Metropolis dynamics of an Ising chain with second-neighbour coupling

Each site of an infinite chain has a spin + or −. A configuration's weight has a factor 4 for each pair of equal neighbours, 2 for each equal pair at distance 2 and 2 for each + spin. Each site flips at the rate min(1, new weight/old weight). Bound the generator's gap Δ in equilibrium.

All bounds are rounded outwards (lower ones down, upper ones up). The percentage width comes from the printed bounds.

Minus the generator is H = Σhᵢ, where hᵢ flips site i (the dot), and is a projector times the sum g of its two rates:
context | + → − | − → + | g
++·++ | 1/128 | 1 | 129/128
++·+− −+·++ | 1/32 | 1 | 33/32
++·−+ +−·++ −+·+− | 1/8 | 1 | 9/8
++·−− +−·+− −+·−+ −−·++ | 1/2 | 1 | 3/2
+−·−+ −+·−− −−·+− | 1 | 1/2 | 3/2
+−·−− −−·−+ | 1 | 1/8 | 9/8
−−·−− | 1 | 1/32 | 33/32

Path coupling gives Δ ≥ κ if a one-site difference between two copies always heals faster, by κ, than it spreads. It spreads to a neighbour at the difference of that neighbour's two flip rates. The worst contexts, one for each net rate:
context | healing rate | spreading rates at offsets −2,−1,1,2 | net
+−++·−−−+ | 3/2 | 3/8, 7/8, 7/8, 3/8 | −1
+−−−·++−− | 3/2 | 3/8, 7/8, 7/8, 1/2 | −9/8
+−−−·−−+− | 33/32 | 3/8, 15/32, 7/8, 1/2 | −19/16
++−−·−−+− | 33/32 | 0, 7/8, 7/8, 1/2 | −39/32
−+−−·−−+− | 33/32 | 1/2, 7/8, 7/8, 1/2 | −55/32
So it fails.

On 2 free sites (in parentheses) between fixed ones, the slowest blocks of H are
++(++,+−,−+,−−)−+ (and 3 more with this spectrum): [[5,−4,−1,0], [−32,48,0,−16], [−32,0,64,−32], [0,−32,−16,48]]/32, characteristic polynomial x(128x³ − 660x² + 1008x − 429), eigenvalues 0, 0.711, 1.75, 2.70
+−(++,+−,−+,−−)+− (and 2 more with this spectrum): [[2,−1,−1,0], [−8,16,0,−8], [−8,0,16,−8], [0,−4,−4,8]]/8, characteristic polynomial x(x − 2)(4x² − 13x + 6), eigenvalues 0, (13 − √73)/8, 2, (13 + √73)/8
−+(++,+−,−+,−−)+− (and 1 more with this spectrum): [[2,−1,−1,0], [−32,48,0,−16], [−32,0,48,−16], [0,−32,−32,64]]/32, characteristic polynomial x(2x − 3)(32x² − 114x + 69), eigenvalues 0, (57 − √1041)/32, 3/2, (57 + √1041)/32
−+(++,+−,−+,−−)−− (and 1 more with this spectrum): [[5,−4,−1,0], [−8,16,0,−8], [−8,0,16,−8], [0,−4,−1,5]]/8, eigenvalues 0, 5/8, 2, 21/8

On 3 free sites, the slowest blocks of H are
+−(+++,++−,+−+,+−−,−++,−+−,−−+,−−−)+− (and 3 more with this spectrum): [[6,−1,−1,0,−4,0,0,0], [−32,64,0,−16,0,−16,0,0], [−32,0,80,−16,0,0,−32,0], [0,−32,−32,96,0,0,0,−32], [−32,0,0,0,52,−4,−16,0], [0,−32,0,0,−32,96,0,−32], [0,0,−16,0,−32,0,80,−32], [0,0,0,−4,0,−4,−16,24]]/32, eigenvalues 0, 0.329, 1.39, 1.43, 1.94, …
+−(+++,++−,+−+,+−−,−++,−+−,−−+,−−−)−+: [[12,−4,−4,0,−4,0,0,0], [−32,80,0,−32,0,−16,0,0], [−32,0,96,−32,0,0,−32,0], [0,−16,−16,64,0,0,0,−32], [−32,0,0,0,80,−16,−32,0], [0,−32,0,0,−32,96,0,−32], [0,0,−16,0,−16,0,64,−32], [0,0,0,−4,0,−1,−4,9]]/32, characteristic polynomial x(2x − 3)(x − 3)(512x⁵ − 5712x⁴ + 22958x³ − 39867x² + 27689x − 4599), eigenvalues 0, 0.236, 1.32, 3/2, 2.02, …

The transfer matrix on ++, +−, −+, −− is [[16,1,0,0], [0,0,4,4], [8,2,0,0], [0,0,2,8]]. From x⁴ − 24x³ + 120x² + 144x − 576 = 0 its top eigenvalue is 16.16, with left vector (1, 0.06434, 0.01983, 0.03154) and right (1, 0.1587, 0.5147, 0.1262). Unrounded, these give P(+++) = 0.967, P(++−) = 0.00958, P(+−+) = 0.00800, P(+−−) = 0.00196, P(−++) = 0.00958, P(−+−) = 0.000380, P(−−+) = 0.00196, P(−−−) = 0.00192, which add up to 1 before rounding.

Upper bounds. A test function Σₓe^(ikx)uₓ gives Δ ≤ f/S, its Dirichlet form over its variance, per site. Below, [w] is 1 where the string w occurs and 0 elsewhere. For u = spin at k = 0, f sums probability × rate × |change|² over one direction of each move that contributes: +(−→+)+ 0.00800 × 1 × 4; ++(−→+)− 0.00189 × 1 × 4; −+(−→+)−+ 0.0000378 × 1 × 4; −+(−→+)−− 0.0000371 × 1/2 × 4; +−(−→+)+ 0.000991 × 1 × 4; +−(−→+)−+ 0.000490 × 1/2 × 4; +−(−→+)−− 0.000481 × 1/8 × 4; −−(−→+)++ 0.000934 × 1 × 4; −−(−→+)+− 0.0000371 × 1/2 × 4; −−(−→+)−+ 0.000481 × 1/8 × 4; −−(−→+)−− 0.000472 × 1/32 × 4. S is the Fourier sum of the covariances at all distances, and both come from unrounded values. The best few distinct bounds from each length of string, with k the best multiple of π/2 or π/3 for each u:
u | mean | covariance at distance 0, 1, … | k | S | f | Δ ≤
spin | 0.972 | 0.0546, 0.0148, 0.00845 | 0 | 0.1173 | 0.04908 | 0.419
[++] | 0.976 | 0.0232, 0.0137, 0.00417 | 0 | 0.0675 | 0.0359 | 0.532
[−−] | 0.00389 | 0.00387, 0.00191, 0.000937 | 0 | 0.01146 | 0.005407 | 0.472
[+++] | 0.967 | 0.0323, 0.0228, 0.0134 | 0 | 0.12127 | 0.072771 | 0.601
[−−−] | 0.00192 | 0.00192, 0.000949, 0.000468 | 0 | 0.005677 | 0.002764 | 0.487
[−−−−] | 0.000952 | 0.000951, 0.000471, 0.000233, 0.000115 | 0 | 0.002814 | 0.001381 | 0.491
Optimizing u on 3, 4, 5, 7, 9 sites (4, 8, 16, 64, 256 parameters, 0.5 s) gives Δ ≤ 0.346, 0.321, 0.308, 0.292, 0.284 at k = 0.

Lower bounds. Let εₘ be the least nonzero level of m consecutive terms with the worst fixed boundary. Terms more than 2 apart commute, so their products are ≥ 0, and ‖h‖ ≤ 3/2. Squaring the block and adding its translates, as Knabe did, then gives Δ ≥ (mεₘ − 2² × 3/2)/(m − 2), which no length below makes positive. More flexibly, a semidefinite program makes Σᵢⱼhᵢhⱼ/(m − |i − j|) − γΣhᵢ/m + Y⊗1 − 1⊗Y ≥ 0 on the block, where Y acts on the excited states of m − 1 terms, within each class of strings that they connect. Over all translates Y cancels and only distant products are missing, so H² ≥ γH and Δ ≥ γ.
m | largest matrix | εₘ ≥ | that boundary | unknowns in Y | γ | seconds
3 | 8 | 0.2360 | +−…−+ | 96 | fails (≈ −0.098) | 0.04
4 | 16 | 0.1345 | +−…−+ | 448 | fails (≈ −0.029) | 0.1
5 | 32 | 0.1007 | +−…−+ | 1920 | 0.0179 | 2
6 | 64 | 0.0871 | +−…−− | 7936 | 0.0518 | 100
7 | 128 | 0.0753 | −−…−− | – | not run | 0.2
8 | 256 | 0.0676 | −−…−− | – | not run | 0.7

What mattered at m = 5. Each version of that inequality is limited by a worst block state (uncertified), whose products at distance 0, 1, … add up to about the best γ, in units of its energy. With Y = 0 it has 11, 23, 32, 23, 11% of its energy on successive terms, whereas Y forces equal shares.
version | % of its energy in the leading contexts | products by distance | γ
Y = 0 | ++·−−: 14, −−·++: 14, −−·−−: 10, −+·−−: 9, the rest: 53 | 1.305, −1.200, −0.413, 0.015, 0.003 | none
no products beyond distance 2 | −−·−−: 21, ++·−−: 20, −−·++: 20, −+·−−: 11, the rest: 28 | 1.339, −1.054, −0.375 | none
full | ++·−−: 23, −−·++: 23, −−·−−: 19, −+·−−: 9, the rest: 26 | 1.3422, −1.0613, −0.3279, 0.0412, 0.0237 | 0.0179

So 0.0518 ≤ Δ ≤ 0.284, a width of 82% of the upper bound.